Bottom of the lowest band, from local energies, in a base-centred orthorhombic lattice with space group Aea2

A particle in the infinite continuum has H = −∇² + V, where

V = −12 C₁ + 8 C₂ + 8 C₃
C₁ = cos x cos y cos z
C₂ = cos x cos y sin z
C₃ = sin 2x sin y sin z

The coordinates are the phases bᵢ·r of the conventional cell's reciprocal basis, so ∇² = ∂x² + 1.5∂y² + 2∂z², with energies in units of ħ²b₁²/2m. Reciprocal vectors G = (h, j, l) have integer entries with j + l even, and |G|² = h² + 1.5j² + 2l². Bound the least energy E₀, which is measured from V's mean.

Bounds are rounded outwards (lower ones down, upper ones up). Percentages come from the printed numbers.

Term by term V ≥ −(12×1 + 8×1 + 8×1) = −28, and subdividing the cell proves V ≥ v = −14.5. To improve on E₀ ≥ −14.5, write H = (∇ + ∇S)†·(∇ + ∇S) + ε, with S real and periodic. Here ε = V + ∇²S − |∇S|² is the local energy of exp(−S). The first term is nonnegative and annihilates exp(−S), so min ε ≤ E₀ ≤ max ε (Barta).

Build S from C₁, C₂ and C₃. Each symmetrized wave C below has −∇²C = tC, so its coefficient in ∇Cᵢ·∇Cⱼ is that in CᵢCⱼ times (tᵢ + tⱼ − t)/2.

wave | t | size at most
C₁ | 4.5 | 1
C₂ | 4.5 | 1
C₃ | 7.5 | 1
C₄ = cos 2x | 4 | 1
C₅ = cos 2y | 6 | 1
C₆ = sin x sin 2y | 7 | 1
C₇ = cos 2z | 8 | 1
C₈ = sin 2z | 8 | 1
C₉ = cos 2x cos 2y | 10 | 1
C₁₀ = cos 2x cos 2z | 12 | 1
C₁₁ = cos 2x sin 2z | 12 | 1
C₁₂ = cos 2y cos 2z | 14 | 1
C₁₃ = cos 2y sin 2z | 14 | 1
C₁₄ = sin 3x sin 2y | 15 | 1
C₁₅ = sin x sin 2y cos 2z | 15 | 1
C₁₆ = sin x sin 2y sin 2z | 15 | 1
C₁₇ = cos 4x | 16 | 1
C₁₈ = cos 2x cos 2y cos 2z | 18 | 1
C₁₉ = cos 2x cos 2y sin 2z | 18 | 1
C₂₀ = cos 4x cos 2y | 22 | 1
C₂₁ = sin 3x sin 2y cos 2z | 23 | 1
C₂₂ = sin 3x sin 2y sin 2z | 23 | 1
C₂₃ = cos 4x cos 2z | 24 | 1
C₂₄ = cos 4x cos 2y cos 2z | 30 | 1

C₁² = 1/8 + (1/8) C₄ + (1/8) C₅ + (1/8) C₇ + (1/8) C₉ + (1/8) C₁₀ + (1/8) C₁₂ + (1/8) C₁₈, so |∇C₁|² = 9/16 + (5/16) C₄ + (3/16) C₅ + (1/16) C₇ − (1/16) C₉ − (3/16) C₁₀ − (5/16) C₁₂ − (9/16) C₁₈
C₁C₂ = (1/8) C₈ + (1/8) C₁₁ + (1/8) C₁₃ + (1/8) C₁₉, so ∇C₁·∇C₂ = (1/16) C₈ − (3/16) C₁₁ − (5/16) C₁₃ − (9/16) C₁₉
C₁C₃ = (1/8) C₁₆ + (1/8) C₂₂, so ∇C₁·∇C₃ = −(3/16) C₁₆ − (11/16) C₂₂
C₂² = 1/8 + (1/8) C₄ + (1/8) C₅ − (1/8) C₇ + (1/8) C₉ − (1/8) C₁₀ − (1/8) C₁₂ − (1/8) C₁₈, so |∇C₂|² = 9/16 + (5/16) C₄ + (3/16) C₅ − (1/16) C₇ − (1/16) C₉ + (3/16) C₁₀ + (5/16) C₁₂ + (9/16) C₁₈
C₂C₃ = (1/8) C₆ + (1/8) C₁₄ − (1/8) C₁₅ − (1/8) C₂₁, so ∇C₂·∇C₃ = (5/16) C₆ − (3/16) C₁₄ + (3/16) C₁₅ + (11/16) C₂₁
C₃² = 1/8 − (1/8) C₅ − (1/8) C₇ + (1/8) C₁₂ − (1/8) C₁₇ + (1/8) C₂₀ + (1/8) C₂₃ − (1/8) C₂₄, so |∇C₃|² = 15/16 − (9/16) C₅ − (7/16) C₇ + (1/16) C₁₂ + (1/16) C₁₇ − (7/16) C₂₀ − (9/16) C₂₃ + (15/16) C₂₄

For S = s₁C₁ + s₂C₂ + s₃C₃, ε has mean −0.5625 s₁² − 0.5625 s₂² − 0.9375 s₃², and its terms include C₁ times −12 − 4.5 s₁, C₂ times 8 − 4.5 s₂ and C₃ times 8 − 7.5 s₃.

The coefficients −8/3, 16/9 and 16/15 would make ∇²S cancel V. Tuned for a term-by-term estimate, S = −0.75 C₁ + 0.75 C₂ + 0.61 C₃ gives
ε = −0.98165625 − 8.625 C₁ + 4.625 C₂ + 3.425 C₃ − 0.3515625 C₄ − 0.00163125 C₅ − 0.2859375 C₆ + 0.16279375 C₇ + 0.0703125 C₈ + 0.0703125 C₉ − 0.2109375 C₁₁ − 0.02325625 C₁₂ − 0.3515625 C₁₃ + 0.1715625 C₁₄ − 0.1715625 C₁₅ − 0.1715625 C₁₆ − 0.02325625 C₁₇ − 0.6328125 C₁₉ + 0.16279375 C₂₀ − 0.6290625 C₂₁ − 0.6290625 C₂₂ + 0.20930625 C₂₃ − 0.34884375 C₂₄.
The waves add up to at most 21.354 in size, so E₀ ≥ −22.34, which is no better than v.

Tuned for the true minimum, S = −1.3 C₁ + 0.89 C₂ + 0.47 C₃ gives
ε = −1.603275 − 6.15 C₁ + 3.995 C₂ + 4.475 C₃ − 0.77565625 C₄ − 0.3411375 C₅ − 0.2614375 C₆ + 0.040525 C₇ + 0.144625 C₈ + 0.15513125 C₉ + 0.16835625 C₁₀ − 0.433875 C₁₁ + 0.2667875 C₁₂ − 0.723125 C₁₃ + 0.1568625 C₁₄ − 0.1568625 C₁₅ − 0.229125 C₁₆ − 0.01380625 C₁₇ + 0.50506875 C₁₈ − 1.301625 C₁₉ + 0.09664375 C₂₀ − 0.5751625 C₂₁ − 0.840125 C₂₂ + 0.12425625 C₂₃ − 0.20709375 C₂₄.
At (0, 0, 0), ε ≈ −7.73, and subdivision proves −7.80 ≤ ε ≤ 7.4 everywhere.

Since min ε is concave in S, it can be maximized numerically, and then proved by subdivision. The listed waves join S in order of their terms' sizes in the last ε above. The shortfall is measured from the upper end of −5.851 ≤ E₀ ≤ −5.850, which Ritz's method and a Schur complement give in 480 fully symmetric functions (the ground state is positive, so it has that symmetry).

waves in S | rounded coefficients of C₁, C₂, C₃ | E₀ ≥ | relative shortfall | time
C₁, C₂ and C₃ | −1.3, 0.89, 0.48 | −7.67 | 31% | 0.2 s
+ C₁₉, C₂₂ | −1.5, 1.1, 0.52 | −7.28 | 24% | 0.3 s
+ C₄, C₁₃, C₂₁ | −1.6, 1.1, 0.64 | −6.82 | 17% | 1.5 s
+ C₅, C₆, C₁₁, C₁₂, C₁₈ | −1.7, 1.2, 0.65 | −6.50 | 11% | 0.5 s
+ C₇, C₈, C₉, C₁₀, C₁₄, C₁₅, C₁₆, C₁₇, C₂₀, C₂₃, C₂₄ | −1.7, 1.2, 0.67 | −6.31 | 7.9% | 0.6 s
+ 24 more from the previous row's ε | −2.0, 1.4, 0.67 | −6.07 | 3.8% | 1.4 s

The dual of the first row minimizes the energy over densities subject only to the uncertainty relation ⟨−∇²⟩ ≥ (81/16) ⟨C₁⟩²/⟨9/16 + (5/16) C₄ + (3/16) C₅ + (1/16) C₇ − (1/16) C₉ − (3/16) C₁₀ − (5/16) C₁₂ − (9/16) C₁₈⟩ and those for other mixtures of C₁, C₂ and C₃. These means are uncertified:

mean of | relaxed density | ground state
C₁ | 0.59 | 0.50
C₂ | −0.39 | −0.36
C₃ | 0 | −0.067
−∇² | 2.5 | 3.6

Second-order perturbation theory gives −12²×(1/8)/4.5 − 8²×(1/8)/4.5 − 8²×(1/8)/7.5 ≈ −6.844, which is provably too low, by about 17% of |E₀|.